Casimir inequalities for the spin-½ Heisenberg comb with two-spin teeth

Each cell n ∈ ℤ has spins aₙ, bₙ and cₙ of length ½ (ħ = 1), and

H = Σₙ [2 (aₙ·aₙ₊₁ + aₙ·bₙ) + bₙ·cₙ].

Bound the ground-state energy per cell, e, in exact rationals by adding angular momenta.

Bounds and percentage ranges are rounded outwards (lower ends down, upper ends up), but a fraction's decimal after ≈ is rounded to the nearest. The gap and percentages come from the printed bounds.

Averaged over n, let x = ⟨aₙ·aₙ₊₁⟩, y = ⟨aₙ·bₙ⟩ and z = ⟨bₙ·cₙ⟩, so that e = 2x + 2y + z. A block here is two groups of spins, with one coupling inside each and one between them. The pairs in a group of total length A add up to [A(A + 1) − Σs(s + 1)]/2, and groups of lengths A ≥ B have a scalar product in [−B(A + 1), AB]. A block's lowest level is a linear inequality on the means, and a linear program combines these.

Single bonds give x ≥ −3/4, y ≥ −3/4 and z ≥ −3/4, so e ≥ −3/2 − 3/2 − 3/4 = −15/4 = −3.75.

Blocks of three spins:
- a₂·(a₁ + a₃) ≥ −½×(1 + 1), so x ≥ −1/2 (the last optimum had −3/4).
- a₁·(b₁ + a₂) ≥ −½×(1 + 1), so x + y ≥ −1 (was −3/2).
- b₁·(a₁ + c₁) ≥ −½×(1 + 1), so y + z ≥ −1 (was −3/2).
Then e = x + (x + y) + (y + z) ≥ −1/2 − 1 − 1 = −5/2 = −2.5. An optimal point is x = −1/2, y = −1/2, z = −1/2.

Blocks of four spins:
- a₂·(a₁ + b₂ + a₃) ≥ −½×(3/2 + 1), so 2x + y ≥ −5/4 (was −3/2).
Then e = (2x + y) + (y + z) ≥ −5/4 − 1 = −9/4 = −2.25. An optimal point is x = −1/4, y = −3/4, z = −1/4. Such blocks of five or six gain nothing in x, y and z alone.

All two-group blocks of up to six among seven consecutive spins (ordered a₁, b₁, c₁, a₂, …), with 15 unknowns, stay at −9/4.

From above, take products of blocks in which two groups at full length are coupled to their least total spin. The projection theorem gives the moments, and a bond between blocks has their product. Periods of 1, 2 and 3 cells were searched.
- Single spins, repeated every two cells: point a₁, c₁, b₂ up and b₁, a₂, c₂ down. Then x = −1/4, y = −1/4 and z = −1/4, so e ≤ −5/4 = −1.25.
- Pairs, repeated every cell: couple a₁ with b₁ to a singlet, so that ⟨a₁·b₁⟩ = −3/4; point c₁ up. Then x = 0, y = −3/4 and z = 0, so e ≤ −3/2 = −1.5.
- Up to five spins, repeated every two cells: couple a₁ + c₁ (spin 1) with b₁ to total spin ½, pointing up, so that, for example, ⟨a₁·b₁⟩ = −1/2, ⟨aᶻ₁⟩ = 1/3 and ⟨bᶻ₁⟩ = −1/6; likewise a₂ + c₂ with b₂, pointing down. Then x = −1/9, y = −1/2 and z = −1/2, so e ≤ −31/18 ≈ −1.7222.

Numerically, locally translation-invariant density matrices on 11 spins certify e ≥ −2.066 (1 s for the best cluster tried), and a matrix-product state of bond dimension 32 certifies e ≤ −2.017 (2 s). The gap between the rational bounds −9/4 and −31/18 is 0.528, about 26% of |e| ≈ 2.017. By the numerical bounds, the rational lower bound's own error is 34 to 45% of that gap.

The matrix-product state has x = −0.324, y = −0.421 and z = −0.528 (uncertified). Its excess over −9/4 is the sum of each inequality's slack times its multiplier:

inequality | slack | multiplier | product
2x + y ≥ −5/4 | 0.181 | 1 | 0.181
y + z ≥ −1 | 0.051 | 1 | 0.051

These products, from the rounded means, add up to 0.232.

With coupling J on the z bonds, e = 2x + 2y + Jz. The inequalities above give:

J | optimal x, y, z | e ≥
0 to 1 | −1/4, −3/4, −1/4 | −2 − (1/4)J
1 to 8 | −1/2, −1/4, −3/4 | −3/2 − (3/4)J